Weighted Anderson clusters for the spin-(2, ½, ½, 2) Heisenberg tetramerized chain

Each cell n ∈ ℤ has spins aₙ, bₙ, cₙ and dₙ of lengths 2, ½, ½ and 2 (ħ = 1), and

H = Σₙ [aₙ·bₙ + bₙ·cₙ + cₙ·dₙ + 0.5 dₙ·aₙ₊₁].

Bound the ground-state energy per cell, e, by sharing each coupling among its copies in a finite cluster, equally and then optimally.

Gaps and percentage ranges come from the printed, rounded bounds, and the ranges are rounded outwards (lower ends down, upper ends up).

If the translates of K add up to H, then e is at least K's lowest level. All bounds are verified and rounded outwards. On the consecutive sites a₁, b₁, c₁, d₁, a₂ (written a₁…a₂), equal shares give

K = a₁·b₁ + b₁·c₁ + c₁·d₁ + (1/2) d₁·a₂.

The lowest sectors of K begin at −4.896 for total spin 0 (4 multiplets), −5.695 for 1 (12), −5.842 for 2 (17) and −4.999 for 3 (16). So e ≥ −5.842.

On a₁…b₂, equal shares give

K = (1/2) (a₁·b₁ + a₂·b₂ + d₁·a₂) + b₁·c₁ + c₁·d₁.

The lowest sectors of K begin at −5.248 for total spin ½ (16 multiplets), −5.8143 for 3/2 (29), −5.311 for 5/2 (33) and −4.348 for 7/2 (28). So e ≥ −5.815.

The lowest multiplet has ⟨a₁·b₁⟩ = −1.429 and ⟨a₂·b₂⟩ = −1.479. To first order, moving part of a positive coupling to a copy with a higher mean raises the level. Optimizing and rounding gives

K = 0.75 a₁·b₁ + 0.25 a₂·b₂ + b₁·c₁ + c₁·d₁ + 0.5 d₁·a₂.

The lowest sectors of K begin at −5.365 for total spin ½, −5.808 for 3/2, −5.442 for 5/2 and −4.551 for 7/2. So e ≥ −5.808.

Matrix-product states of bond dimension χ give e ≤ −5.405 (χ = 2), −5.757 (χ = 4), −5.773 (χ = 8) and −5.7785 (χ = 16 to 48). For 9 of the 16 clusters tried, picked by their results, the table has the lower bound with equal shares, that level's total spin, and the bound with optimized shares. A gap is the distance to −5.7785 as a fraction of |e| ≈ 5.7785.

cluster | spins | states | equal shares | total spin | gap | optimized | gap | time
a₁…a₂ | 5 | 500 | −5.842 | 2 | 1.1% | −5.842 | 1.1% | 0.01 s
b₁…c₂ | 6 | 400 | −5.845 | 0 | 1.2% | −5.845 | 1.2% | 0.01 s
a₁…b₂ | 6 | 1000 | −5.815 | 3/2 | 0.63% | −5.808 | 0.51% | 0.02 s
c₁…d₂ | 6 | 1000 | −5.815 | 3/2 | 0.63% | −5.808 | 0.51% | 0.03 s
d₁…a₃ | 6 | 2500 | −5.833 | 0 | 0.94% | −5.833 | 0.94% | 0.01 s
c₁…a₃ | 7 | 5000 | −5.821 | ½ | 0.74% | −5.796 | 0.30% | 0.05 s
a₁…d₂ | 8 | 10000 | −5.811 | 0 | 0.56% | −5.798 | 0.34% | 0.2 s
b₁…a₃ | 8 | 10000 | −5.849 | 0 | 1.2% | −5.796 | 0.30% | 0.1 s
b₁…b₃ | 9 | 20000 | −5.833 | ½ | 0.94% | −5.7872 | 0.15% | 0.3 s

So −5.7872 ≤ e ≤ −5.7785. The lower bound comes from the row b₁…b₃, whose shares are listed below. Optimized, a₁…b₂ already beats the −5.811 of eight spins with equal shares. The cluster b₁…c₂, which cuts a₁·b₁ on the left and c₂·d₂ on the right, leaves an optimized gap of 0.0665, which is 2.3 times the 0.0295 of a₁…b₂, which cuts d₀·a₁ on the left and b₂·c₂ on the right.

On b₁…b₃, the rounded shares below, listed from left to right, prove e ≥ −5.7872. At the optimum, some state of the lowest level gives all copies of a term one mean. The means are uncertified.

term | copies' means at equal shares | new shares | common mean at the optimum | trial state
aₙ·bₙ | −1.45, −1.49 | 0.97, 0.03 | −1.457 | −1.460
bₙ·cₙ | −0.34, −0.14 | 0.17, 0.83 | −0.159 | −0.139
cₙ·dₙ | −1.36, −1.46 | 0.35, 0.65 | −1.454 | −1.460
dₙ·aₙ₊₁ | −5.39, −5.44 | 0.35, 0.15 | −5.434 | −5.439

The classical energy is −4.25, so fluctuations deepen it by 35.9 to 36.2%. Linear spin-wave theory gives −5.6000, above [−5.7872, −5.7785].

With coupling J on dₙ·aₙ₊₁, the cluster a₁…b₂ has these rounded best shares. The upper bounds use χ ≤ 16.

J | equal-share bound | shares of aₙ·bₙ | e ≥ | e ≤
0.25 | −4.461 | 5/6, 1/6 | −4.449 | −4.424
0.75 | −7.184 | 0.6, 0.4 | −7.182 | −7.142
1 | −8.564 | 0.5, 0.5 | −8.564 | −8.514
1.5 | −11.354 | 0.3, 0.7 | −11.349 | −11.278